A two-dimensional exciton moving across a magnetic field

An electron and a hole with mass ratio m_h/m_e = 4 have pseudomomentum K = 1 across a field B = 1, which puts their guiding centres K/B = 1 apart. In units with reduced mass and Coulomb coupling 1, their relative motion has H = ½(p + A)² + 0.08(x − 1)² + 0.08y² − 1/r, with A = (−0.3y, 0.3x). Enclose E, the lowest level, in the 2D continuum.

Bounds, including intermediate ones, are rounded outwards (lower ones down, upper ones up), and each ε up to which W ≥ 0 is proved is rounded down. Gaps and percentages come from the printed numbers.

Expanded, H = H₀ − 1/r with H₀ = ½p² + 0.125r² − 0.16x + 0.3L_z + 0.08. Its normal modes have Ω⁴ − 0.68Ω² + 0.0256 = 0, or Ω = 0.2 and 0.8. So its spectrum starts at E₀ = 0.5.

By the diamagnetic inequality, 0.495(p + A)² − 1/r ≥ −2/0.99. The rest of H is at least 0.040, so E ≥ −1.981. Giving 0.29p² to the attraction puts its level n = 1/2 at −2/0.58. Then H₀ − 0.29p² has Ω⁴ − 0.39Ω² + 0.000225 = 0, or Ω = 0.02404 and 0.6240; and a classical minimum of −0.2784, so it's at least 0.045. Together, E ≥ −3.404. From above, the trial function e^(−λr) with n, m = 1/2, 0 has ⟨H⟩ = 0.5λ² − 2λ + 0.08 + 0.1875/λ², and λ = 2 gives E ≤ −1.873.

To prove E ≥ ε, show that H − ε has no negative eigenvalue. For a share t of the kinetic energy, write H − ε = [t(p² + λ²)/2 − 1/r] + W. The bracket is diagonal in the Sturmians, which are Coulomb functions with the common exponent λ and ⟨1/r⟩ = 1. Its entries are tλn − 1, with n = radial nodes + |m| + ½, so only the first few are negative. If W ≥ 0, then W ≥ WP(PWP)⁻¹PW for any projector P (Aronszajn), and with P on a few Sturmians that leaves a finite matrix. For one function φ, with w = ⟨s, Wφ⟩ on each Sturmian s, the determinant changes sign, so that one negative eigenvalue is lifted, if ⟨φ, Wφ⟩ + Σw²/(tλn − 1) < 0. Sturmians left out of a table have w = 0.

Take t = 0.62, λ = 2 and ε = −1.886. Then H₀ − 0.31p² has Ω⁴ − 0.37Ω² + 2.500e-5 = 0, or Ω = 0.0082207 and 0.60822; and a classical minimum of −0.8928, so it's at least −0.58458. That is at least ε + tλ²/2 = −0.646, so W ≥ 0. For the single Sturmian φ with n, m = 1/2, 0, which L_z annihilates,
  Wφ = [0.38/r − 0.034 + 0.125r² − 0.16x]φ.
The table has each operator's element between s and φ at λ = 1. By scaling, w is their sum with the weights −0.034/2 = −0.017, 0.125/2³ = 0.015625 and −0.16/2² = −0.04, plus 0.38 for s = φ.
s (n, m) | overlap | r² | x | w | tλn − 1 | w²/(tλn − 1)
1/2, 0 | 1/2 | 3/4 | 0 | 0.38322 | −0.38 | −0.38647
3/2, 0 | −1/2 | −9/4 | 0 | −0.026656 | 0.86 | 8.26e-4
3/2, 1 | 0 | 0 | 3√2/8 | −0.021213 | 0.86 | 5.23e-4
3/2, −1 | 0 | 0 | 3√2/8 | −0.021213 | 0.86 | 5.23e-4
5/2, 0 | 0 | 9/4 | 0 | 0.035156 | 2.1 | 5.89e-4
5/2, 1 | 0 | 0 | −√6/8 | 0.012247 | 2.1 | 7.14e-5
5/2, −1 | 0 | 0 | −√6/8 | 0.012247 | 2.1 | 7.14e-5
7/2, 0 | 0 | −3/4 | 0 | −0.011719 | 3.34 | 4.11e-5
The last column and ⟨φ, Wφ⟩ = 0.38322 add up to −6.1e-4 < 0. That lifts the bracket's only negative entry, so E ≥ −1.886.

A mixture φ = Σ c·s does better, at t = 0.59, λ = 2.5 and ε = −1.88. Then H₀ − 0.295p² has Ω⁴ − 0.385Ω² + 0.00015625 = 0, or Ω = 0.0201562 and 0.620156; and a classical minimum of −0.33984, so it's at least −0.019684. That covers ε + tλ²/2 = −0.03625. With ⟨X⟩ for ⟨s, Xφ⟩ at λ = 2.5,
  w = ⟨s, Wφ⟩ = 1.025·n·c − 1.165⟨1⟩ + 0.125⟨r²⟩ − 0.16⟨x⟩, as L_z annihilates φ.
s (n, m) | c | ⟨1⟩ | ⟨r²⟩ | ⟨x⟩ | w | tλn − 1 | w²/(tλn − 1)
1/2, 0 | 10 | 2.200 | 0.6240 | 0 | 2.640 | −0.2625 | −26.55
3/2, 0 | −1 | −2.600 | −2.064 | 0 | 1.234 | 1.2125 | 1.256
3/2, 1 | 0 | 0 | 0 | 1.103 | −0.1765 | 1.2125 | 0.026
3/2, −1 | 0 | 0 | 0 | 1.103 | −0.1765 | 1.2125 | 0.026
5/2, 0 | 0 | 0.4000 | 2.448 | 0 | −0.1600 | 2.6875 | 0.0095
5/2, 1 | 0 | 0 | 0 | −0.8328 | 0.1332 | 2.6875 | 0.0066
5/2, −1 | 0 | 0 | 0 | −0.8328 | 0.1332 | 2.6875 | 0.0066
7/2, 0 | 0 | 0 | −1.200 | 0 | −0.1500 | 4.1625 | 0.0054
7/2, 1 | 0 | 0 | 0 | 0.1386 | −0.02218 | 4.1625 | 1.2e-4
7/2, −1 | 0 | 0 | 0 | 0.1386 | −0.02218 | 4.1625 | 1.2e-4
9/2, 0 | 0 | 0 | 0.1920 | 0 | 0.02400 | 5.6375 | 1.0e-4
Here Σ cw = 25.17 and the last column sums to −25.21. Their total is negative, so E ≥ −1.88.

Now P takes all Sturmians with n ≤ N. The upper bound is Rayleigh–Ritz's in the same shells, with its own λ, and both are checked in interval arithmetic.
N | functions | λ | t | lower | upper | gap/binding | seconds, given λ
1/2 | 1 | 2.1 | 0.61 | −1.8817 | −1.8731 | 0.0036 | 0.01
3/2 | 4 | 1.8 | 0.62 | −1.87723 | −1.87678 | 1.9e-4 | 0.03
5/2 | 9 | 2 | 0.62 | −1.876960 | −1.876879 | 3.4e-5 | 0.03
9/2 | 25 | 2.5 | 0.59 | −1.87691784 | −1.87691700 | 3.5e-7 | 0.03
The binding energy obeys 2.37691700 ≤ E₀ − E ≤ 2.37691784, and relative gaps use its lower end. The earlier lower bounds fall short of the best upper one by 4.4% (diamagnetic inequality), 64% (shared kinetic energy), 0.38% (one-function projection) and 0.13% (mixture).

Perturbation theory from −2 adds 0.126875 at first order, and −0.002426 (|m| = 0) and −0.0021 (|m| = 1) at second order. Its total, −1.877651, is below the best lower bound by 0.031% of the binding energy.

At N = 5/2 and λ = 2, a small t leaves more Sturmians with tλn < 1, and a large t makes W ≥ 0 fail sooner:
t | 1/(tλ) | W ≥ 0 is proved up to ε = | lower
0.06 | 8.33 | 0.361 | none found
0.2 | 2.50 | 0.034 | −1.87752
0.3 | 1.67 | −0.208 | −1.87712
0.62 | 0.806 | −1.825 | −1.876960

The best Ritz function's moments (uncertified), with the first trial's in brackets, are ⟨1/r⟩ ≈ 4.08 (4.00), ⟨x²⟩ ≈ 0.174 (0.188), ⟨y²⟩ ≈ 0.173 (0.188), ⟨x⟩ ≈ 0.0220 (0) and ⟨L_z⟩ ≈ −1.92e-4 (0). The weights of abs(m) = 0, 1 and 2 are 0.99924, 7.5e-4 and 1.0e-6.

Varying K/B, which leaves E₀ the same:
K/B | binding at least | at most
0.1 | 2.4543 | 2.4544
0.6 | 2.4269 | 2.4270
1 | 2.3769 | 2.3770
1.3 | 2.3229 | 2.3230

The lowest level of H + gx is concave in g, and its slope is the mean ⟨x⟩. So the chords between lower bounds at ±g and E ≤ −1.87691700 enclose that mean.
g | lower at g | lower at −g | mean ≥ | ≤
0.05 | −1.87598931 | −1.87819608 | 0.0185 | 0.0256
0.005 | −1.87680934 | −1.87702987 | 0.0215 | 0.0226
0.0005 | −1.87690684 | −1.87692889 | 0.0203 | 0.0238
The exciton's velocity is dE/dK = 0.16·(1 − ⟨x⟩), so 0.15638 ≤ dE/dK ≤ 0.15656, against 0.16 without the field.